A lower bound worked in full for H₂CBH, (4e, 4o)

The model geometry is planar C2v, with these bond lengths in Å: B–C 1.39; B–H1 1.19; C–H2, C–H3 1.09. Angles: C–B–H1 180°, H2–C–B 122°. H is the Coulomb Hamiltonian of 4 electrons in the 4 natural orbitals of a ¹A₁ CASSCF/cc-pVDZ solution, with 5 inner orbitals (4 a₁, 1 b₁) kept full.

Orbitals (C2v labels; main atomic weights):
1 (a₁): σ(C–H); H2/H3 1s 44%, C 2p 31%
2 (b₂): σ(C–H); C 2p 55%, H2/H3 1s 41%
3 (a₁): σ*(C–H); H2/H3 1s 53%, C 2s 27%
4 (b₂): σ*(C–H); H2/H3 1s 57%, C 2p 40%

With E_pq = Σ_σ a†_pσ a_qσ, and leaving out the constant energy of the nuclei and inner orbitals, H = Σ h_pq E_pq + ½ Σ (pq|rs)(E_pq E_rs − δ_qr E_ps). The integrals below, rounded to whole millihartrees (mEh), define this finite model, whose lower bounds say nothing about the continuum. Those not related to them by permutation symmetry are zero.
h₁₁ = −2208, h₂₂ = −1982, h₃₃ = −1285, h₄₄ = −1209, h₁₃ = 237, h₂₄ = 165
(11|11) = 591, (22|22) = 515, (33|33) = 600, (44|44) = 579, (11|22) = 519, (11|33) = 576, (11|44) = 527, (22|33) = 514, (22|44) = 525, (33|44) = 548
(12|12) = 133, (13|13) = 123, (14|14) = 50, (23|23) = 65, (24|24) = 115, (34|34) = 132
(11|13) = −92, (11|24) = −42, (12|14) = 30, (12|23) = 50, (12|34) = 121, (13|22) = −47, (13|24) = 92, (13|33) = −87, (13|44) = −62, (14|23) = 55, (14|34) = 40, (22|24) = −51, (23|34) = 60, (24|33) = −34, (24|44) = −74

Enclose its lowest singlet energy E by a trial state and a certificate short enough to check.

Energy bounds are rounded outwards (lower ones down, upper ones up), and floors on eigenvalues and the certificate's constant are rounded down. Gaps come from the printed energies.

The determinant Φ with occupations |2200⟩ has E₀ = 2h₁₁ + 2h₂₂ + (11|11) + (22|22) + 4(11|22) − 2(12|12) = −5464. These orthogonal functions have its spin:
E₃₁E₄₂Φ, with squared norm 4 and coupling to Φ 4(13|24) − 2(14|23) = 258
E₃₁²Φ/2, with coupling to Φ (13|13) = 123, lies −2h₁₁ + 2h₃₃ − (11|11) + (33|33) − 4(11|22) + 4(22|33) + 2(12|12) − 2(23|23) = 1971 above it
E₄₂²Φ/2, with coupling to Φ (24|24) = 115
E₃₂²Φ/2, with coupling to Φ (23|23) = 65
E₄₁²Φ/2, with coupling to Φ (14|14) = 50
On Φ and these, H − E₀ has the lower triangle [0; 258, 8148; 123, 126, 1971; 115, 126, 0, 1808; 65, −352, 133, 132, 1727; 50, −352, 132, 133, 0, 2046]. The coefficients 1, −0.03, −0.06, −0.06, −0.04, −0.02 give E ≤ −5464 − 25.1728/1.0128 ≤ −5488.85. Full CI, which is numerically exact, gives E ≤ −5496.371, so the correlation energy E₀ − E is 32.371 mEh.

On 4 electrons, H is a sum over pairs of K = (h + h′)/3 + v, where h and h′ act on the pair's two electrons and v is their repulsion. A singlet has on average 3 singlet and 3 triplet pairs. Each costs at least K's lowest eigenvalue for its spin (the D condition). The normalized pair 11 has 2×(−2208)/3 + 591 = −881.0, and 12 has (−2208 − 1982)/3 + 519 ± 133. Here are K's blocks, as rounded lower triangles, each with a floor on its eigenvalues that was proved by exact elimination.
Singlet 11, 13, 22, 24, 33, 44: [−881.0; −18.4, −465.3; 133.0, 70.7, −806.3; 42.4, 176.0, 5.7, −423.7; 123.0, −11.3, 65.0, 84.9, −256.7; 50.0, 56.6, 115.0, −26.9, 132.0, −227.0] ≥ −997.2
Singlet 12, 14, 23, 34: [−744.7; 43.0, −562.0; 82.0, 213.0, −510.0; 147.0, 57.0, 81.0, −151.3] ≥ −796.7
Triplet 12, 14, 23, 34: [−1010.7; −17.0, −662.0; 18.0, 29.0, −640.0; 37.0, −23.0, 39.0, −415.3] ≥ −1014.5
Triplet 13, 24: [−711.3; 66.0, −653.7] ≥ −754.6
So E ≥ −3×997.2 − 3×1014.5 = −6035.1, a gap of 1664% of the correlation energy.

Holes give the Q condition. The full shell has the Fock elements F₁₁ = −2208 + 591 + 2×519 − 133 + 2×576 − 123 + 2×527 − 50 = 1321, F₂₂ = −1982 + 515 + 2×519 − 133 + 2×514 − 65 + 2×525 − 115 = 1336, F₃₃ = −1285 + 600 + 2×576 − 123 + 2×514 − 65 + 2×548 − 132 = 2271, F₄₄ = −1209 + 579 + 2×527 − 50 + 2×525 − 115 + 2×548 − 132 = 2273, F₁₃ = −250 and F₂₄ = −202, and the energy tr(h + F) = 517. Its 4 holes have −F for h and the same repulsion, and form 3 singlet and 3 triplet pairs.
Singlet 11, 13, 22, 24, 33, 44: [−289.7; −12.3, −498.3; 133.0, 70.7, −375.7; 42.4, 176.0, 23.1, −563.0; 123.0, −5.2, 65.0, 84.9, −914.0; 50.0, 56.6, 115.0, −9.4, 132.0, −936.3] ≥ −1078.9
Singlet 12, 14, 23, 34: [−233.7; 55.3, −621.0; 86.3, 213.0, −623.3; 147.0, 61.3, 93.3, −834.7] ≥ −890.2
Triplet 12, 14, 23, 34: [−499.7; −4.7, −721.0; 13.7, 29.0, −753.3; 37.0, −18.7, 26.7, −1098.7] ≥ −1104.0
Triplet 13, 24: [−744.3; 66.0, −793.0] ≥ −839.1
So E ≥ 517 − 3×1078.9 − 3×1104.0 = −6031.7, a gap of 1654%.

Subtracting squares first does better. Let γ_pq = ⟨E_pq⟩ and Γ_pq,rs = Σ_στ ⟨a†_pσ a†_qτ a_sτ a_rσ⟩ = Γ_qp,sr = Γ_rs,pq in a real state, so that ⟨H⟩ = Σ h_pq γ_pq + ½ Σ (pr|qs) Γ_pq,rs. ‖B‖² is ⟨B†B⟩ summed over any spin components, P†_pq = a†_p↑a†_q↓ + a†_q↑a†_p↓ (one term if p = q), and σ_pq = a†_p σ a_q with Pauli's matrices.
s₁ = ‖P†₁₂ + 0.33P†₂₃ + 0.21P†₁₄ + 0.1P†₃₄‖² = 2.326 − 1.0441γ₁₁ − 1.1089γ₂₂ − 0.1189γ₃₃ − 0.0541γ₄₄ − 0.702γ₁₃ − 0.486γ₂₄ + Γ₁₂,₁₂ + Γ₁₂,₂₁ + 0.0441Γ₁₄,₁₄ + 0.0441Γ₁₄,₄₁ + 0.1089Γ₂₃,₂₃ + 0.1089Γ₂₃,₃₂ + 0.01Γ₃₄,₃₄ + 0.01Γ₃₄,₄₃ + 0.42Γ₁₂,₁₄ + 0.66Γ₁₂,₂₃ + 0.66Γ₁₂,₃₂ + 0.2Γ₁₂,₃₄ + 0.42Γ₁₂,₄₁ + 0.2Γ₁₂,₄₃ + 0.1386Γ₁₄,₂₃ + 0.1386Γ₁₄,₃₂ + 0.042Γ₁₄,₃₄ + 0.042Γ₁₄,₄₃ + 0.066Γ₂₃,₃₄ + 0.066Γ₂₃,₄₃
s₂ = ‖P†₂₂ + 0.9P†₁₁ + 0.1P†₃₃ + 0.08P†₄₄‖² = 1.8264 − 0.81γ₁₁ − γ₂₂ − 0.01γ₃₃ − 0.0064γ₄₄ + 0.405Γ₁₁,₁₁ + 0.5Γ₂₂,₂₂ + 0.005Γ₃₃,₃₃ + 0.0032Γ₄₄,₄₄ + 0.9Γ₁₁,₂₂ + 0.09Γ₁₁,₃₃ + 0.072Γ₁₁,₄₄ + 0.1Γ₂₂,₃₃ + 0.08Γ₂₂,₄₄ + 0.008Γ₃₃,₄₄
s₃ = ‖E₁₂ + 0.98E₃₄ + 0.43E₂₃‖² = γ₂₂ + 0.1849γ₃₃ + 0.9604γ₄₄ + Γ₁₂,₂₁ + 0.1849Γ₂₃,₃₂ + 0.9604Γ₃₄,₄₃ + 0.86Γ₁₃,₂₂ + 1.96Γ₁₄,₂₃ + 0.8428Γ₂₄,₃₃
s₄ = ‖σ₁₂ + 0.92σ₃₄ + 0.9σ₄₃ + 0.88σ₂₁‖² = 2.3232γ₁₁ + 3γ₂₂ + 2.43γ₃₃ + 2.5392γ₄₄ − 3.5488Γ₁₂,₁₂ − 1.7744Γ₁₂,₂₁ − 3.3128Γ₃₄,₃₄ − 1.6564Γ₃₄,₄₃ − 5.28Γ₁₁,₂₂ − 3.4192Γ₁₃,₂₄ − 6.8384Γ₁₃,₄₂ − 3.424Γ₁₄,₂₃ − 6.848Γ₁₄,₃₂ − 4.968Γ₃₃,₄₄
s₅ = ‖E₁₃ + 0.91E₂₄ + 0.12E₃₁ + 0.12E₄₂‖² = 0.0144γ₁₁ + 0.0144γ₂₂ + γ₃₃ + 0.8281γ₄₄ + 1.0144Γ₁₃,₃₁ + 0.8425Γ₂₄,₄₂ + 0.24Γ₁₁,₃₃ + 0.4584Γ₁₂,₃₄ + 1.8488Γ₁₄,₃₂ + 0.2184Γ₂₂,₄₄
s₆ = ‖E₁₄ + 0.43E₂₁ + 0.37E₃₄ + 0.33E₄₃‖² = 0.1849γ₁₁ + 0.1089γ₃₃ + 1.1369γ₄₄ + 0.1849Γ₁₂,₂₁ + Γ₁₄,₄₁ + 0.2458Γ₃₄,₄₃ + 0.86Γ₁₁,₂₄ + 0.3182Γ₁₃,₂₄ + 0.66Γ₁₃,₄₄ + 0.2838Γ₁₄,₂₃ + 0.74Γ₁₄,₄₃ + 0.2442Γ₃₃,₄₄
s₇ = ‖P†₂₄ + 0.89P†₂₂‖² = 2.7921 − 1.7921γ₂₂ − γ₄₄ − 1.78γ₂₄ + 0.39605Γ₂₂,₂₂ + Γ₂₄,₂₄ + Γ₂₄,₄₂ + 1.78Γ₂₂,₂₄
s₈ = ‖E₂₃ + 0.84E₁₄ + 0.06E₃₂ + 0.05E₄₁‖² = 0.0025γ₁₁ + 0.0036γ₂₂ + γ₃₃ + 0.7056γ₄₄ + 0.7081Γ₁₄,₄₁ + 1.0036Γ₂₃,₃₂ + 0.084Γ₁₁,₄₄ + 0.2008Γ₁₂,₄₃ + 1.686Γ₁₃,₄₂ + 0.12Γ₂₂,₃₃
s₉ = ‖σ₁₃ + 0.77σ₂₄ − 0.11σ₃₁ − 0.1σ₄₂‖² = 0.0363γ₁₁ + 0.03γ₂₂ + 3γ₃₃ + 1.7787γ₄₄ − 2.0242Γ₁₃,₁₃ − 1.0121Γ₁₃,₃₁ − 1.2058Γ₂₄,₂₄ − 0.6029Γ₂₄,₄₂ + 0.66Γ₁₁,₃₃ + 0.3694Γ₁₂,₃₄ + 0.7388Γ₁₂,₄₃ − 3.124Γ₁₄,₂₃ − 1.562Γ₁₄,₃₂ + 0.462Γ₂₂,₄₄
s₁₀ = ‖E₂₄ − 0.91E₁₃ + 0.02E₄₂ − 0.01E₃₁‖² = 0.0001γ₁₁ + 0.0004γ₂₂ + 0.8281γ₃₃ + γ₄₄ + 0.8282Γ₁₃,₃₁ + 1.0004Γ₂₄,₄₂ + 0.0182Γ₁₁,₃₃ − 0.0564Γ₁₂,₃₄ − 1.8204Γ₁₄,₃₂ + 0.04Γ₂₂,₄₄

In ⟨H⟩ − 135s₁ − 232s₂ − 116.1s₃ − 15s₄ − 227.1s₅ − 63s₆ − 27s₇ − 108s₈ − 26s₉ − 35.8s₁₀, these coefficients change:
constant: −2.326×135 − 1.8264×232 − 2.7921×27 ≥ −813.13
γ₁₁: −2208 + 1.0441×135 + 0.81×232 − 2.3232×15 − 0.0144×227.1 − 0.1849×63 − 0.0025×108 − 0.0363×26 − 0.0001×35.8 ≈ −1930.11
γ₂₂: −1982 + 1.1089×135 + 232 − 116.1 − 3×15 − 0.0144×227.1 + 1.7921×27 − 0.0036×108 − 0.03×26 − 0.0004×35.8 ≈ −1717.47
γ₃₃: −1285 + 0.1189×135 + 0.01×232 − 0.1849×116.1 − 2.43×15 − 227.1 − 0.1089×63 − 108 − 3×26 − 0.8281×35.8 ≈ −1774.15
γ₄₄: −1209 + 0.0541×135 + 0.0064×232 − 0.9604×116.1 − 2.5392×15 − 0.8281×227.1 − 1.1369×63 + 27 − 0.7056×108 − 1.7787×26 − 35.8 ≈ −1740.74
γ₁₃: 474 + 0.702×135 = 568.77
γ₂₄: 330 + 0.486×135 + 1.78×27 = 443.67
Γ₁₁,₁₁: 295.5 − 0.405×232 = 201.54
Γ₁₂,₁₂: 519 − 135 + 3.5488×15 ≈ 437.23
Γ₁₂,₂₁: 133 − 135 − 116.1 + 1.7744×15 − 0.1849×63 ≈ −103.13
Γ₁₃,₁₃: 576 + 2.0242×26 ≈ 628.63
Γ₁₃,₃₁: 123 − 1.0144×227.1 + 1.0121×26 − 0.8282×35.8 ≈ −110.71
Γ₁₄,₁₄: 527 − 0.0441×135 ≈ 521.05
Γ₁₄,₄₁: 50 − 0.0441×135 − 63 − 0.7081×108 ≈ −95.43
Γ₂₂,₂₂: 257.5 − 0.5×232 − 0.39605×27 ≈ 130.81
Γ₂₃,₂₃: 514 − 0.1089×135 ≈ 499.3
Γ₂₃,₃₂: 65 − 0.1089×135 − 0.1849×116.1 − 1.0036×108 ≈ −79.56
Γ₂₄,₂₄: 525 − 27 + 1.2058×26 ≈ 529.35
Γ₂₄,₄₂: 115 − 0.8425×227.1 − 27 + 0.6029×26 − 1.0004×35.8 ≈ −123.47
Γ₃₃,₃₃: 300 − 0.005×232 = 298.84
Γ₃₄,₃₄: 548 − 0.01×135 + 3.3128×15 ≈ 596.34
Γ₃₄,₄₃: 132 − 0.01×135 − 0.9604×116.1 + 1.6564×15 − 0.2458×63 ≈ 28.51
Γ₄₄,₄₄: 289.5 − 0.0032×232 ≈ 288.76
Γ₁₁,₂₂: 133 − 0.9×232 + 5.28×15 = 3.4
Γ₁₁,₂₄: 60 − 0.86×63 = 5.82
Γ₁₁,₃₃: 123 − 0.09×232 − 0.24×227.1 − 0.66×26 − 0.0182×35.8 ≈ 29.8
Γ₁₁,₄₄: 50 − 0.072×232 − 0.084×108 ≈ 24.22
Γ₁₂,₁₄: −84 − 0.42×135 = −140.7
Γ₁₂,₂₃: 100 − 0.66×135 = 10.9
Γ₁₂,₃₂: −94 − 0.66×135 = −183.1
Γ₁₂,₃₄: 184 − 0.2×135 − 0.4584×227.1 − 0.3694×26 + 0.0564×35.8 ≈ 45.31
Γ₁₂,₄₁: 60 − 0.42×135 = 3.3
Γ₁₂,₄₃: 110 − 0.2×135 − 0.2008×108 − 0.7388×26 ≈ 42.1
Γ₁₃,₂₂: 100 − 0.86×116.1 ≈ 0.15
Γ₁₃,₂₄: 242 + 3.4192×15 − 0.3182×63 ≈ 273.24
Γ₁₃,₄₂: 110 + 6.8384×15 − 1.686×108 ≈ 30.49
Γ₁₃,₄₄: 80 − 0.66×63 = 38.42
Γ₁₄,₂₃: 242 − 0.1386×135 − 1.96×116.1 + 3.424×15 − 0.2838×63 + 3.124×26 ≈ 110.44
Γ₁₄,₃₂: 184 − 0.1386×135 + 6.848×15 − 1.8488×227.1 + 1.562×26 + 1.8204×35.8 ≈ −46.07
Γ₁₄,₃₄: −124 − 0.042×135 = −129.67
Γ₁₄,₄₃: 80 − 0.042×135 − 0.74×63 = 27.71
Γ₂₂,₂₄: −102 − 1.78×27 = −150.06
Γ₂₂,₃₃: 65 − 0.1×232 − 0.12×108 = 28.84
Γ₂₂,₄₄: 115 − 0.08×232 − 0.2184×227.1 − 0.462×26 − 0.04×35.8 ≈ 33.4
Γ₂₃,₃₄: 120 − 0.066×135 = 111.09
Γ₂₃,₄₃: −68 − 0.066×135 = −76.91
Γ₂₄,₃₃: 120 − 0.8428×116.1 ≈ 22.15
Γ₃₃,₄₄: 132 − 0.008×232 + 4.968×15 − 0.2442×63 ≈ 189.28
Sharing each, unrounded, among its equal moments gives new integrals, and a new K.
Singlet 11, 13, 22, 24, 33, 44: [−883.66; 3.95, −716.83; 3.40, 0.11, −883.36; 4.12, 151.86, −1.53, −746.85; 29.80, 11.02, 28.84, 15.66, −585.09; 24.22, 27.17, 33.40, −0.08, 189.28, −582.98] ≥ −887.45
Singlet 12, 14, 23, 34: [−881.76; 5.25, −798.00; 8.70, 32.18, −744.13; 43.71, 43.82, 91.04, −546.78] ≥ −887.45
Triplet 12, 14, 23, 34: [−675.49; 1.95, −607.14; 2.21, 78.25, −585.02; 1.60, 16.11, 20.06, −603.80] ≥ −675.58
Triplet 13, 24: [−495.42; 121.38, −499.91] ≥ −619.07
So E ≥ −813.13 − 3×887.45 − 3×675.58 = −5502.22, a gap of 18%, and with the short trial state −5502.22 ≤ E ≤ −5488.85.

What each square buys, with the weights optimized afresh each time:
square | E ≥ with those up to it | E ≥ with all but it
s₁ | −5799 | −5584.2
s₂ | −5616.8 | −5772
s₃ | −5557.6 | −5576.3
s₄ | −5544.1 | −5532.6
s₅ | −5524.8 | −5537.7
s₆ | −5514.7 | −5513.0
s₇ | −5509.7 | −5510.1
s₈ | −5505.5 | −5505.5
s₉ | −5501.3 | −5505.5
s₁₀ | −5499.7 | −5501.3

A semidefinite program over all squares of aa, a†a† and a†a (DQG) certifies −5497.228 (a gap of 2.6%, in 0.04 s). Adding T1 and T2′, the sums of two squares of cubic operators whose three-electron terms cancel, gives −5496.375 (a gap of 0.012%, in 0.1 s).